Barta's bound for the XY model on a gyroelongated square pyramid

For 9 spins 1/2, H = Σ (−SᵢˣSⱼˣ − SᵢʸSⱼʸ) over 20 bonds: the path 1–2–…–8, 1–4, 1–5, 1–6, 1–9, 2–6, 2–7, 2–9, 3–7, 3–8, 3–9, 4–8, 4–9, 5–8. Bound the lowest energy E with total Sᶻ = 1/2, and the step from E to the lowest energy with Sᶻ = 3/2.

Bounds are rounded outwards (lower ones down, upper ones up) unless marked “about”, and the stars' minima are rounded down. Errors and the step's range come from the printed bounds.

Every exchange element is −1/2, though the graph has odd loops, so E ≥ min Hψ/ψ for any ψ > 0 on the 126 configurations with 4 spins down. If a counts antiparallel bonds, ψ = 1 has Hψ/ψ = −0.5a. As a is at most 14 and averages 20×2×4×5/(9×8) = 100/9, −7 ≤ E ≤ −5.555.

Take ψ = tᵃ with t = 1.11. Exchanging an antiparallel bond's spins adds −½t^(the change in a) to the diagonal energy. The worst configuration at each a:
a | configurations | down spins of the worst | Hψ/ψ
14 | 4 | {1,3,5,7} | −½(4t⁻¹ + 8t⁻² + 2t⁻³) ≥ −5.780
13 | 20 | {1,2,3,5} | −½(t + 2 + 7t⁻¹ + 2t⁻² + t⁻³) ≥ −5.886
12 | 41 | {1,2,3,4} | −½(8t + 4t⁻³) ≥ −5.903
11 | 24 | {2,5,6,9} | −½(3t² + 4t + t⁻¹ + t⁻² + 2t⁻³) ≥ −5.656
10 | 8 | {1,2,5,9} | −½(2t³ + 3t² + 2t + 2t⁻¹ + t⁻²) ≥ −5.633
9 | 16 | {1,2,3,9} | −½(5t³ + 2t + 2) ≥ −5.530
8 | 13 | {1,2,5,6} | −½(4t⁴ + 2t³ + 2t) ≥ −5.514
So E ≥ −5.903. Raising t worsens the row a = 12, and lowering it a = 13. Numerically, those values of a hold 38% and 24% of the true state's weight.

For comparison, a star of d bonds with Sᶻ = m has its lowest level at −Δ/4 − ½√((d+1)²/4 + (Δ² − 1)m²) if |m| ≤ (d − 1)/2, where Δ = 0 is the zz coupling. Its polarized states, at Δd/4, lie higher. H is half the sum of the stars of 4 and 5 bonds around every site, with the minima −½√(2.5² − 1×0.5²) and −6/4, so E ≥ ½(−5×1.225 − 4×1.5) = −6.0625.

The eigenvector certifies −5.71381 ≤ E ≤ −5.71380. Barta's and Rayleigh's bounds, each optimized, with parameters counted after symmetry and errors relative to that upper end:
  tᵃ (1 parameter): −5.903 (3.3%) and −5.7119 (0.033%)
  a factor per bond and site (6 parameters): −5.773 (1.0%) and −5.71332 (0.0084%)
  + pairs at distance 2 (7 parameters): −5.762 (0.84%) and −5.71356 (0.0042%)
Rayleigh's best t is about 1.129, and at its unrounded value Barta's bound is about −5.906.

With 3 spins down, such functions give [−5.166, −5.13205]. So by them alone the step lies between −5.166 + 5.71356 = 0.54756 and −5.13205 + 5.762 = 0.62995. That sector's eigenvector certifies [−5.13218, −5.13217], and the two eigenvectors narrow the difference to [0.58162, 0.58164].